A Robin wall in a quartic potential

(a) A particle on x > 0, with ψ′(0) = −(1/4)ψ(0), has H = −d²/dx² + V with V = x⁴ + x²/2 − 4x (ħ²/2m = 1). Enclose its lowest energy E₀.
(b) As in (a), with V = 4x⁴ + x²/2 − 4x.

Bounds are rounded outwards (lower ones down, upper ones up). Gaps and percentages come from the rounded numbers as printed.

(a) The energy is ∫(ψ′² + Vψ²) − (1/4)ψ(0)². Completing the square with any W gives ∫((ψ′ + Wψ)² + Uψ²), with U = V + W′ − W², plus a boundary term. The boundary term is (W(0) − 1/4)ψ(0)², so W(0) = 1/4 gives E₀ ≥ inf U.

For W = 1/4, U = x⁴ + x²/2 − 4x − 1/16, and
  U + 8/3 = x⁴ + x²/2 − 4x + 125/48 = x(x − 1)²(x + 2) + (7/2)(x − 6/7)² + 11/336 ≥ 0
so E₀ ≥ −8/3 > −2.67.

With W = 1/4 + ax + bx², inf U is largest near a = −0.483 and b = 1.00. For W = 1/4 − x/2 + x², U = x⁴ + x²/2 − 4x + 2x − 1/2 − (x⁴ − x³ + 3x²/4 − x/4 + 1/16), and
  U + 13/8 = x³ − x²/4 − 7x/4 + 17/16 = (x − 5/6)²(x + 59/48) + (3/16)(x − 19/18)² ≥ 0
so E₀ ≥ −13/8 > −1.63.

Upper bound. In this form of the energy a trial state needs no condition at 0. Take ψ = (1 + 3x)φ with φ = e^(−2x), so that ψ′/φ = 1 − 6x. Averaging over the normalized φ², ⟨xⁿ⁺¹⟩/⟨xⁿ⟩ = (n + 1)/4, so ⟨x⟩ = 1/4, ⟨x²⟩ = 1/8, ⟨x³⟩ = 3/32, ⟨x⁴⟩ = 3/32, ⟨x⁵⟩ = 15/128 and ⟨x⁶⟩ = 45/256. Then
  norm = ⟨9x² + 6x + 1⟩ = 9/8 + 3/2 + 1 = 29/8
  kinetic = ⟨36x² − 12x + 1⟩ = 9/2 − 3 + 1 = 5/2
  potential = ⟨9x⁶ + 6x⁵ + 11x⁴/2 − 33x³ − 47x²/2 − 4x⟩ = 405/256 + 45/64 + 33/64 − 99/32 − 47/16 − 1 = −1083/256
Also ψ(0)²/∫φ² = 4, so E₀ ≤ (5/2 − 1083/256 − 1)/(29/8) = −699/928 < −0.75.

Take ψ = (1 + 2x + 9x²)φ with φ = e^(−3x), so that ψ′/φ = −27x² + 12x − 1. Averaging over the normalized φ², ⟨xⁿ⁺¹⟩/⟨xⁿ⟩ = (n + 1)/6, so ⟨x⟩ = 1/6, ⟨x²⟩ = 1/18, ⟨x³⟩ = 1/36, ⟨x⁴⟩ = 1/54, ⟨x⁵⟩ = 5/324, ⟨x⁶⟩ = 5/324, ⟨x⁷⟩ = 35/1944 and ⟨x⁸⟩ = 35/1458. Then
  norm = ⟨81x⁴ + 36x³ + 22x² + 4x + 1⟩ = 3/2 + 1 + 11/9 + 2/3 + 1 = 97/18
  kinetic = ⟨729x⁴ − 648x³ + 198x² − 24x + 1⟩ = 27/2 − 18 + 11 − 4 + 1 = 7/2
  potential = ⟨81x⁸ + 36x⁷ + 125x⁶/2 − 302x⁵ − 132x⁴ − 86x³ − 31x²/2 − 4x⟩ = 35/18 + 35/54 + 625/648 − 755/162 − 22/9 − 43/18 − 31/36 − 2/3 = −4837/648
Also ψ(0)²/∫φ² = 6, so E₀ ≤ (7/2 − 4837/648 − 3/2)/(97/18) = −3541/3492 < −1.01.

So −1.63 ≤ E₀ ≤ −1.01, a gap of 43% of the height above the sum of min V and the bare contact level (1.43). Numerically (uncertified) E₀ ≈ −1.175. On the same scale the lower bounds −2.67 and −1.63 miss it by 105% and 32%, and the upper bounds −0.75 and −1.01 by 30% and 12%.

(b) The boundary term is (W(0) − 1/4)ψ(0)², so W(0) = 1/4 gives E₀ ≥ inf U.

For W = 1/4, U = 4x⁴ + x²/2 − 4x − 1/16, and
  U + 9/5 = 4x⁴ + x²/2 − 4x + 139/80 = 4(x² − 3/8)² + (7/2)(x − 4/7)² + 9/280 ≥ 0
so E₀ ≥ −9/5 = −1.8.

With W = 1/4 + ax + bx², inf U is largest near a = −0.132 and b = 2.00. For W = 1/4 − x/8 + 2x², U = 4x⁴ + x²/2 − 4x + 4x − 1/8 − (4x⁴ − x³/2 + 65x²/64 − x/16 + 1/16), and
  U + 469/2048 = x³/2 − 33x²/64 + x/16 + 85/2048 = (x − 5/8)²(x/2 + 17/160) + x²/320 ≥ 0
so E₀ ≥ −469/2048 > −0.230.

Upper bound. Take ψ = (1 + 4x)φ with φ = e^(−3x), so that ψ′/φ = 1 − 12x. Averaging over the normalized φ², ⟨xⁿ⁺¹⟩/⟨xⁿ⟩ = (n + 1)/6, so ⟨x⟩ = 1/6, ⟨x²⟩ = 1/18, ⟨x³⟩ = 1/36, ⟨x⁴⟩ = 1/54, ⟨x⁵⟩ = 5/324 and ⟨x⁶⟩ = 5/324. Then
  norm = ⟨16x² + 8x + 1⟩ = 8/9 + 4/3 + 1 = 29/9
  kinetic = ⟨144x² − 24x + 1⟩ = 8 − 4 + 1 = 5
  potential = ⟨64x⁶ + 32x⁵ + 12x⁴ − 60x³ − 63x²/2 − 4x⟩ = 80/81 + 40/81 + 2/9 − 5/3 − 7/4 − 2/3 = −257/108
Also ψ(0)²/∫φ² = 6, so E₀ ≤ (5 − 257/108 − 3/2)/(29/9) = 121/348 < 0.348.

Take ψ = (1 + 3x + 12x²)φ with φ = e^(−4x), so that ψ′/φ = −48x² + 12x − 1. Averaging over the normalized φ², ⟨xⁿ⁺¹⟩/⟨xⁿ⟩ = (n + 1)/8, so ⟨x⟩ = 1/8, ⟨x²⟩ = 1/32, ⟨x³⟩ = 3/256, ⟨x⁴⟩ = 3/512, ⟨x⁵⟩ = 15/4096, ⟨x⁶⟩ = 45/16384, ⟨x⁷⟩ = 315/131072 and ⟨x⁸⟩ = 315/131072. Then
  norm = ⟨144x⁴ + 72x³ + 33x² + 6x + 1⟩ = 27/32 + 27/32 + 33/32 + 3/4 + 1 = 143/32
  kinetic = ⟨2304x⁴ − 1152x³ + 240x² − 24x + 1⟩ = 27/2 − 27/2 + 15/2 − 3 + 1 = 11/2
  potential = ⟨576x⁸ + 288x⁷ + 204x⁶ − 516x⁵ − 535x⁴/2 − 129x³ − 47x²/2 − 4x⟩ = 2835/2048 + 2835/4096 + 2295/4096 − 1935/1024 − 1605/1024 − 387/256 − 47/64 − 1/2 = −913/256
Also ψ(0)²/∫φ² = 8, so E₀ ≤ (11/2 − 913/256 − 2)/(143/32) = −17/1144 < −0.014.

So −0.230 ≤ E₀ ≤ −0.014, a gap of 14% of the height above the sum of min V and the bare contact level (1.57). Numerically (uncertified) E₀ ≈ −0.1945. On the same scale the lower bounds −1.800 and −0.230 miss it by 102% and 2.3%, and the upper bounds 0.348 and −0.014 by 35% and 11%.